Two qubits with ZZ coupling, and one mode with tilted coupling

With Pauli matrices X, Y, Z and an untruncated oscillator a, in units of a's quantum,
H = Z₁ + 2Z₂ + 0.5Z₁Z₂ + a†a + (0.8(X₁ − X₂) + 0.4(Z₁ − Z₂))(a + a†).
Bound the ground energy E from below, by sums of squares and by constraints on the ground state's moments.

Bounds are rounded outwards (lower ones down, upper ones up). Gaps and percentages come from the printed numbers.

H is real. A Ritz state with up to 20 quanta gives E ≤ −4.28305836, which is S ≈ 1.78 below the uncoupled level at −2.500. Dropping the square A†A with A = 0.8(X₁ − X₂) + 0.4(Z₁ − Z₂) + a leaves −1.6 + Z₁ + 2Z₂ + 1.28X₁X₂ + 0.64(X₁Z₂ + Z₁X₂) + 0.82Z₁Z₂, so E ≥ −4.5622, a gap of 0.16 S.

Any other squares A†A may be dropped too, if what remains acts on the qubits alone. Letting A combine a, a† and qubit operators of the same symmetry gives −4.2982, closing 95% of that gap. Further terms in A, the best pair first, with the runners-up in brackets:
X₂a and X₂a†: −4.2878, 98% closed (in their place, the pair with Z₁a would reach about −4.2903 and that with X₁X₂a −4.2910).
iY₂a and iY₂a†: −4.28363, 99.8% closed (in their place, the pair with Z₂a would reach about −4.28363 and that with iX₁Y₂a −4.28590).

Pruned and rounded, such a certificate is H = R + Σ Qᵢⱼvᵢ†vⱼ, with Q positive semidefinite and given by its lower triangle:
v = (X₁, iY₁, Z₁, X₂, iY₂, Z₂, X₁Z₂, a, a†),
Q = [0.694; −0.102, 0.072; 0.36, −0.084, 0.207; −0.598, 0.148, −0.349, 0.972; 0.211, −0.158, 0.184, −0.628, 0.598; −0.294, 0.056, −0.162, 0.451, −0.263, 0.216; 0.01, −0.143, 0.086, −0.35, 0.474, −0.125, 0.453; 0.768, −0.043, 0.361, −0.673, 0.143, −0.35, −0.126, 0.961; 0.032, −0.043, 0.039, −0.127, 0.143, −0.05, 0.126, 0, 0.039].
Expanding reproduces H's terms with oscillators, here up to adjoints:
X₁a: 0.768 + 0.032 = 0.8
Z₁a: 0.361 + 0.039 = 0.4
X₂a: −0.673 − 0.127 = −0.8
Z₂a: −0.35 − 0.05 = −0.4
a†a: 0.961 + 0.039 = 1
iY₁a: 0.043 − 0.043 = 0
iY₂a: −0.143 + 0.143 = 0
X₁Z₂a: −0.126 + 0.126 = 0
What remains is R = −3.251 + 0.418X₁ + 0.796Z₁ + 0.526X₂ + 0.724Z₂ + 0.248X₁X₂ + 0.588X₁Z₂ + 0.316Y₁Y₂ + 0.698Z₁X₂ + 0.538Z₁Z₂, whose lowest eigenvalue gives E ≥ −4.362. This short version closes 72% of the first gap.

Allowing every A that is linear in the oscillator is the same as minimizing ⟨H⟩ over moments of degree 2 with all ⟨A†A⟩ ≥ 0, and gives −4.2830595. An eigenstate also has ⟨[H, O]⟩ = 0.
A ground state has ⟨O†[H, O]⟩ ≥ 0 as well, since O cannot lower its energy. One case limits the fourth moment:
O = a²: ⟨1.6(X₁a†²a − X₂a†²a) + 0.8(Z₁a†²a − Z₂a†²a) + 2a†²a²⟩ ≤ 0.

In the table O runs over the products whose commutator fits the degree, and ⟨Oᵢ†[H, Oⱼ]⟩ is a positive matrix.
constraints | moments | lower bound | gap/S | time
degree 2: squares | 51 | −4.2830595 | 6.4e-7 | 10 ms
and [H, O] | 51 | −4.28305884 | 2.7e-7 | 10 ms
and O†[H, O] | 51 | −4.28305883 | 2.6e-7 | 30 ms
degree 4: squares alone | 125 | −4.2830595 | 6.4e-7 | 30 ms
and O†[H, O] for O = a² | 125 | −4.28305932 | 5.4e-7 | 30 ms
and [H, O] | 125 | −4.28305853 | 9.6e-8 | 40 ms
and O†[H, O] | 125 | −4.28305839* | 1.7e-8 | 0.2 s
*Proved, but the solver was too inaccurate to tell whether these constraints give more.
Squares of degree 4 alone gain nothing, as their quartic terms cannot cancel. The solver's residuals are bounded with the ground state's ‖aᵏψ‖ ≤ 2.4ᵏ, which follows from taking those powers for O. Maximizing ⟨H⟩ under the last row's constraints gives E ≤ −4.283026 with no trial state.

With ⟨H⟩ held below the Ritz bound, the sixth row encloses these moments of the equal mixture of ground states:
moment | first row's optimum (uncertified) | proved
⟨Z₁⟩ | 0.243 | [0.2430, 0.2431]
⟨Z₂⟩ | −0.795 | [−0.7955, −0.7954]
⟨Z₁Z₂⟩ | −0.215 | [−0.2147, −0.2146]
⟨X₁a⟩ | −1.605 | [−1.6051, −1.6050]
⟨Z₁a⟩ | −0.437 | [−0.4375, −0.4374]
⟨X₂a⟩ | 1.033 | [1.0330, 1.0331]
⟨Z₂a⟩ | 1.301 | [1.3010, 1.3011]
⟨a²⟩ | 2.806 | [2.8058, 2.8060]
⟨a†a⟩ | 2.784 | [2.7838, 2.7840]